Testing second-order perturbation theory for a quadratic-plus-quartic potential in three dimensions

(a) A particle in three dimensions has H = −∇² + V with V = r⁴/2 + 4r²/5 (ħ²/2m = 1). E₀ is its lowest energy. Let C be the energy through second order in P = r⁴/2 − r²/5. First order is too high and the second-order term is negative, which suggests E₀ ≥ C. Prove or refute this.
(b) As in (a), with V = r⁴/2 − r² and P = r⁴/2 − 2r².

Bounds are rounded outwards (lower ones down, upper ones up), and in the proof C is rounded towards E₀. Gaps and percentages come from the rounded numbers as printed.

(a) The ground state has no node, so work among radial states. Here ∇²ψ = ψ″ + 2ψ′/r, with weight r².

Without P the state is φ = e^(−r²/2), at energy 3. Averaging over the normalized φ², ⟨rⁿ⁺²⟩/⟨rⁿ⟩ = (n + 3)/2, so ⟨r²⟩ = 3/2, ⟨r⁴⟩ = 15/4, ⟨r⁶⟩ = 105/8 and ⟨r⁸⟩ = 945/16. Then the first order is ⟨r⁴/2 − r²/5⟩ = 15/8 − 3/10 = 63/40. The correction gφ solves −∇²g + 2rg′ = −r⁴/2 + r²/5 + 63/40, and matching powers gives g = −r⁴/16 − 21r²/80. The second order is
  ⟨g(P − 63/40)⟩ = ⟨−r⁸/32 − 19r⁶/160 + 483r⁴/3200 + 1323r²/3200⟩ = −945/512 − 399/256 + 1449/2560 + 3969/6400 = −3549/1600
so C = 3 + 63/40 − 3549/1600 = 3771/1600 < 2.3569.

For real W(r), integrating ‖ψ′ + Wψ‖² by parts gives H = A†A + U, with A = d/dr + W and U = V + div W − W², where div W = W′ + 2W/r (it is enough to treat ψ that vanish near r = 0). As A†A ≥ 0, E₀ ≥ inf U, and a number lies under U if the difference can be written with no negative term. With W = ar, U = r⁴/2 + (4/5 − a²)r² + 3a, and inf U is largest near a = 1.38. For W = 3r/2,
  div W = 9/2 and W² = 9r²/4
  U = r⁴/2 − 29r²/20 + 9/2
  U − 17/5 = r⁴/2 − 29r²/20 + 11/10 = (1/2)(r² − 29/20)² + 39/800 ≥ 0
so E₀ ≥ 17/5 = 3.4. That exceeds C, so the claim is true here.

Upper bound. The mean energy of any trial state is at least E₀. The state ψ = e^(−ar²/2) has ⟨rⁿ⁺²⟩/⟨rⁿ⟩ = (n + 3)/(2a), and kinetic energy 3a/2. So ⟨H⟩ = 3a/2 + 15/(8a²) + 6/(5a), which has a minimum near a = 1.55, and a = 3/2 gives E₀ ≤ 9/4 + 5/6 + 4/5 = 233/60 < 3.8834.

A more flexible state does better. Take ψ = (1 + 2r²/5)φ with φ = e^(−r²), so that ψ′/φ = −4r³/5 − 6r/5. Averaging over the normalized φ², ⟨rⁿ⁺²⟩/⟨rⁿ⟩ = (n + 3)/4, so ⟨r²⟩ = 3/4, ⟨r⁴⟩ = 15/16, ⟨r⁶⟩ = 105/64 and ⟨r⁸⟩ = 945/256. Then
  norm = ⟨4r⁴/25 + 4r²/5 + 1⟩ = 3/20 + 3/5 + 1 = 7/4
  kinetic = ⟨16r⁶/25 + 48r⁴/25 + 36r²/25⟩ = 21/20 + 9/5 + 27/25 = 393/100
  potential = ⟨2r⁸/25 + 66r⁶/125 + 57r⁴/50 + 4r²/5⟩ = 189/640 + 693/800 + 171/160 + 3/5 = 9057/3200
and E₀ ≤ (393/100 + 9057/3200)/(7/4) = 21633/5600 < 3.8631.

So 3.4000 ≤ E₀ ≤ 3.8631, a gap of 12% of the zero-point energy. Numerically (uncertified) E₀ ≈ 3.85895. On the same scale the lower bound misses it by 12%, and the upper bounds 3.8834 and 3.8631 by 0.63% and 0.11%. C ≈ 2.35688 lies below the numerical E₀ by 39% of that scale.

(b) Without P the state is φ = e^(−r²/2), at energy 3. Averaging over the normalized φ², ⟨rⁿ⁺²⟩/⟨rⁿ⟩ = (n + 3)/2, so ⟨r²⟩ = 3/2, ⟨r⁴⟩ = 15/4, ⟨r⁶⟩ = 105/8 and ⟨r⁸⟩ = 945/16. Then the first order is ⟨r⁴/2 − 2r²⟩ = 15/8 − 3 = −9/8. The correction gφ solves −∇²g + 2rg′ = −r⁴/2 + 2r² − 9/8, and matching powers gives g = 3r²/16 − r⁴/16. The second order is
  ⟨g(P + 9/8)⟩ = ⟨−r⁸/32 + 7r⁶/32 − 57r⁴/128 + 27r²/128⟩ = −945/512 + 735/256 − 855/512 + 81/256 = −21/64
so C = 3 − 9/8 − 21/64 = 99/64 < 1.5469.

With W = br² + a, U = (1/2 − b²)r⁴ − (2ab + 1)r² + 4br − a² + 2a/r, and inf U is largest near a = 0.203 and b = 0.629. For W = 5r²/8 + 17/80,
  div W = 5r/2 + 17/(40r) and W² = 25r⁴/64 + 17r²/64 + 289/6400
  U = 7r⁴/64 − 81r²/64 + 5r/2 − 289/6400 + 17/(40r)
  r(U − 42/25) = 7r⁵/64 − 81r³/64 + 5r²/2 − 11041r/6400 + 17/40 = (r − 3/2)²[(r − 1/2)²(7r/64 + 37/256) + (75/256)(r − 7/10)²] + 11r/25600 + 53/2560 ≥ 0
so E₀ ≥ 42/25 = 1.68. That exceeds C, so the claim is true here.

Upper bound. The state ψ = e^(−ar²/2) has ⟨rⁿ⁺²⟩/⟨rⁿ⟩ = (n + 3)/(2a), and kinetic energy 3a/2. So ⟨H⟩ = 3a/2 + 15/(8a²) − 3/(2a), which has a minimum near a = 1.11, and a = 1 gives E₀ ≤ 3/2 + 15/8 − 3/2 = 15/8 = 1.875.

A more flexible state does better. Take ψ = (1 + 2r²/3)φ with φ = e^(−5r²/6), so that ψ′/φ = −10r³/9 − r/3. Averaging over the normalized φ², ⟨rⁿ⁺²⟩/⟨rⁿ⟩ = 3(n + 3)/10, so ⟨r²⟩ = 9/10, ⟨r⁴⟩ = 27/20, ⟨r⁶⟩ = 567/200 and ⟨r⁸⟩ = 15309/2000. Then
  norm = ⟨4r⁴/9 + 4r²/3 + 1⟩ = 3/5 + 6/5 + 1 = 14/5
  kinetic = ⟨100r⁶/81 + 20r⁴/27 + r²/9⟩ = 7/2 + 1 + 1/10 = 23/5
  potential = ⟨2r⁸/9 + 2r⁶/9 − 5r⁴/6 − r²⟩ = 1701/1000 + 63/100 − 9/8 − 9/10 = 153/500
and E₀ ≤ (23/5 + 153/500)/(14/5) = 2453/1400 < 1.7522.

So 1.6800 ≤ E₀ ≤ 1.7522, a gap of 3.2% of the zero-point energy (2.24). Numerically (uncertified) E₀ ≈ 1.74452. On the same scale the lower bound misses it by 2.9%, and the upper bounds 1.8750 and 1.7522 by 5.8% and 0.34%. C ≈ 1.54688 lies below the numerical E₀ by 8.8% of that scale.